Ground state of 4 logarithmic charges on the half-line x > −4 beside 2 fixed charges

4 classical unit charges move on the half-line x > −4, with the pair energy −ln|x − x′|. Each also has the energy U(x) = (1/2)x − 5 ln|x + 4| − ln|x|, from a uniform field, a charge 5 fixed at −4 and a charge 1 fixed at 0. Find the lowest energy E₀, and how many charges lie on each side of 0.

Bounds, including the cost of any other n, are rounded outwards (lower ones down, upper ones up). Gaps come from the printed bounds.

With the order fixed, and the number n of charges left of 0, every term is convex, so the energy lies above its tangent plane and a stationary point is that sector's minimum. Following Stieltjes, let y = Π(x − x_i). The force on x_i from the other mobile charges is y″/(2y′), and must equal U′ = 1/2 − 5/(x + 4) − 1/x. So (x² + 4x)y″ + (−x² + 8x + 8)y′ vanishes at all 4 zeros of y, and is a multiple of y. The leading power fixes the factor as −4x + λ, with λ still free.

Moving −4xy to the left leaves a tridiagonal eigenvalue problem for λ:
1 ↦ 4x
x ↦ 3x² + 8x + 8
x² ↦ 2x³ + 18x² + 24x
x³ ↦ x⁴ + 30x³ + 48x²
x⁴ ↦ 44x⁴ + 80x³
The leading minors of λ minus this matrix, by the three-term recursion, are
λ
λ² − 8λ − 32
λ³ − 26λ² + 40λ + 576
λ⁴ − 56λ³ + 724λ² + 144λ − 14208
λ⁵ − 100λ⁴ + 3108λ³ − 29632λ² − 23744λ + 579072

The last has 5 real roots. Each gives a y with a different n, as isolating its zeros in interval arithmetic shows, so every sector is covered. Σx and E use the unrounded zeros.
λ | Σx | zeros | n | E, at least
−3.933 | 47.933 | 3.938, 8.333, 13.943, 21.719 | 0 | −51.860897
5.367 | 38.633 | −1.054, 6.714, 12.546, 20.427 | 1 | −49.6292
17.432 | 26.568 | −1.671, −0.578, 10.306, 18.51 | 2 | −44.2020
32.067 | 11.933 | −2.102, −1.127, −0.369, 15.532 | 3 | −35.1267
49.067 | −5.067 | −2.422, −1.569, −0.816, −0.259 | 4 | −21.9110
Each sector attains its E, so −51.860897 ≤ E₀ ≤ −51.860896, with n = 0. Any other n costs at least 2.2 more. For n = 0, y ≈ x⁴ − 47.93x³ + 773.3x² − 4887x + 9939.

Cluster bounds, for comparison. Averaging over all subsets of m charges, E is 12/(m(m − 1)) times the mean energy of a subset in the weaker field tU, with t = (m − 1)/3. The same equation gives a subset's minimum. The last column is the gap per pair, relative to the unit coupling.
m | t | best positions | minimum | factor | lower bound | gap
2 | 1/3 | 5.311, 18.625 | −9.04800 | 6 | −54.288 | 40%
3 | 2/3 | 4.403, 10.942, 20.591 | −26.33389 | 2 | −52.668 | 13%